Stark shift of 1,1-dichloroethylene at 30 kV/cm

Treat 1,1-dichloroethylene (SMILES C=C(Cl)Cl) as a rigid rotor with principal axes a, b and c, ignoring nuclear spin. Its calculated dipole (B3LYP/def2-SVPD) is 1.41 D along the b axis. With no angular momentum about the field, a state is a function of the field's direction n = (x, y, z) in the frame (a, b, c). In GHz, with its rounded rotational constants, a coupling of 0.5034 per D·kV/cm and L = −i n×∇ on the unit sphere,

H = 7.39 L_x² + 3.34 L_y² + 2.3 L_z² − 21.3y.

Bound its lowest eigenvalue E, and how well 30 kV/cm orients the dipole. All claims are about this model, not about experiment.

Bounds, including derived ones and any figure marked "at least", are rounded outwards (lower ones down, upper ones up). Gaps and percentages come from the printed bounds.

The field term alone gives E ≥ −21.3. To use the kinetic energy, take Barta's bound E ≥ min Hψ/ψ with ψ = exp(k·n). The linear part of this local energy is (9.69k_y − 21.3)y, when k_x = k_z = 0, and the rest is −7.39(n×k)_x² − 3.34(n×k)_y² − 2.3(n×k)_z². Cancelling the linear part, with k ≈ (0, 2.2, 0), proves E ≥ −35.8, worse than before. The better choice k = (0, 1, 0) has

Hψ/ψ ≈ −11.61y − 2.3x² − 7.39z².

Add 7.4(x² + y² + z² − 1), which is zero, and complete the squares:

5.1x² + 7.4(y − 0.7845)² + 0.01z² − 11.954.

Done in exact fractions, this gives E ≥ −11.96.

From above, k = (0, 1.4, 0) has |⟨n⟩| = coth 2|k| − 1/(2|k|) = 0.65028, with |k| = 1.4000, and energy (0.65028/1.4000)(4.845·1.4² − 21.3·1.4). Hence E ≤ −9.44.

For a convergent ladder, keep the spherical harmonics up to J, and within the rest replace the field term by its minimum, −21.3. That lowers H and leaves only shell J + 1 coupled; higher shells lie above 2.3(J + 2)(J + 3) − 21.3. At J = 0 the coupled levels solve E = −21.3²/[3(−11.61 − E)], the rest of shell 1 lies at −15.66 and −10.57, and the bound is the least of all these.

J | lower | Ritz (upper) | gap/|E| | time
0 | −20 | 0 | 208% | 5 ms
1 | −11.9 | −8.3 | 37% | 6 ms
2 | −9.68 | −9.52 | 1.7% | 6 ms
3 | −9.6100 | −9.6061 | 0.041% | 6 ms
4 | −9.608782 | −9.608726 | 0.00058% | 6 ms
5 | −9.6087695 | −9.6087690 | 5.2×10⁻⁶% | 7 ms

So the exponentials miss E by 24% from below and 1.8% from above, and the ladder passes them at J = 1 and J = 2. Second-order perturbation theory, −(21.3²/9.69)/3 = −15.61, is too low by at least 5.9. Harmonic libration about the field, with quanta 9.898 and 17.74, gives half their sum less 21.3, or −7.481, too high by at least 2.1.

E is concave in the field, and its slope against the relative field is −21.3⟨cos⟩, for the angle between dipole and field. At 29.7 and 30.3 kV/cm it is at least −9.46714 and −9.7508, against at most −9.60876 midway. So (−9.46714 + 9.60876)/0.01 ≤ 21.3⟨cos⟩ ≤ (−9.60876 + 9.7508)/0.01, and for 1,1-dichloroethylene ⟨cos⟩ lies in [0.6648, 0.6669]. The next eigenvalue of this H, 5.64 above E without a field, lies in [0.2611865, 0.2611964] by the last row's matrices, which is 9.86995 to 9.86997 above it.

Gaps and ratios use the printed bounds unless stated. Intermediate decimals and uncertified values are each rounded from full precision, but the libration estimate uses the printed ones. The comparisons with E use the table's best bounds, which are tighter than the worked exponentials'.